The low levels of LiH₂⁴⁺ as an uneven chain

Nuclei 1–3, of charges 1, 1, 3, are fixed on the z axis at 0, 0.5 and 1.5. An electron in ℝ³, at distances r₁, r₂, r₃ from them, has H = −½Δ − 1/r₁ − 1/r₂ − 3/r₃ in atomic units. Which levels lie below −1.125, and in what order?

Bounds are rounded outwards (lower ones down, upper ones up). Gaps come from the printed bounds, as does the estimate's percentage error, which is rounded down.

The point group is C∞v, and no two sites are equivalent. Sectors with axial angular momentum 0, 1, 2 are σ, π, δ; π and δ are 2-fold. The second level of σ is called 2σ. One s orbital on each of the 3 sites spans 3×σ, and the 9 p orbitals span 3×σ and 3×π.

Charge 3 alone has shells at −9/2, −9/8 and −1/2, and the others add −1.67 at its site. First-order perturbation theory within each shell is uncertified, and its states needn't resemble the true ones. Matched to each sector's levels by rank, it puts 1σ near −6.156, 2σ near −2.859, 1π near −2.232, 3σ near −1.963, 4σ near −1.241, 5σ near −1.220, 2π near −1.180, 1δ near −1.114 and 3π near −1.052.

By Birman–Schwinger, the levels below −(1.5)²/2 are as many as the eigenvalues above 1.5 of Σ ZᵢPᵢₙ/n, where Zᵢ is site i's charge and Pᵢₙ projects on its shell n of Sturmians (hydrogen orbitals with exponent 1.5) in the inner product of −½Δ + 1.125. Past shell N, replacing 1/n by 0 can only lower that count, and by 1/(N+1) only raise it. The larger count is finite once 5/(N+1) < 1.5, from N = 3 on. Interval arithmetic gives these numbers of levels in each sector, and of states in all:
N | σ | π | δ | others | states | time
2 | ≥3 | ≥1 | ≥0 | ≥0 | ≥5 | 10 ms
3 | 4–6 | 1–3 | 0–1 | 0 | 6–14 | 20 ms
4 | 5 | 3 | 1 | 0 | 13 | 30 ms
Once angular momentum 3 has no level, the centrifugal term empties all higher ones. So exactly 13 states, not counting spin, lie below −1.125.

Moving the exponent from 1.5 until a count changes encloses each level E.
level | N=4 (0.1 s) | N=8 (0.2 s) | N=20 (2.7 s) | functions | last gap/(−E)
1σ | [−6.39, −5.98] | [−6.267, −6.184] | [−6.2382, −6.2291] | 630 | 0.1%
2σ | [−3.78, −3.55] | [−3.720, −3.684] | [−3.7077, −3.7043] | 630 | 0.09%
3σ | [−2.13, −1.97] | [−2.076, −2.048] | [−2.0652, −2.0621] | 630 | 0.2%
4σ | [−1.75, −1.50] | [−1.663, −1.625] | [−1.6493, −1.6458] | 630 | 0.2%
5σ | [−1.54, −1.37] | [−1.484, −1.461] | [−1.4763, −1.4742] | 630 | 0.1%
1π | [−2.427, −2.369] | [−2.4144, −2.4096] | [−2.41323, −2.41303] | 570 | 0.008%
2π | [−1.443, −1.361] | [−1.4240, −1.4186] | [−1.42267, −1.42249] | 570 | 0.01%
3π | [−1.190, −1.125] | [−1.1725, −1.1668] | [−1.17101, −1.17077] | 570 | 0.02%
1δ | [−1.273, −1.244] | [−1.26838, −1.26748] | [−1.268216, −1.268202] | 513 | 0.001%
Of 23 pairs of levels in different sectors, these columns order 22, 23 and 23. N = 20 proves 1σ < 2σ < 1π < 3σ < 4σ < 5σ < 2π < 1δ < 3π.

The first excitation, to 2σ, costs between 2.52 and 2.54. Among the pairs of levels in different sectors that the first-order estimate orders, these bounds confirm 23 and reverse none. The estimate −1.241 for 4σ is at least 24% too high.

With all lengths times 2, N = 20 gives 1σ in [−5.351, −5.318], 2σ in [−2.771, −2.768], 1π in [−1.91694, −1.91600], 3σ in [−1.8813, −1.8747], 4σ in [−1.717, −1.705], 5σ in [−1.2783, −1.2766], 2π in [−1.3487, −1.3480], 1δ in [−1.100650, −1.100593] and 3π in [−0.99228, −0.99153]. So on the way 5σ crosses 2π.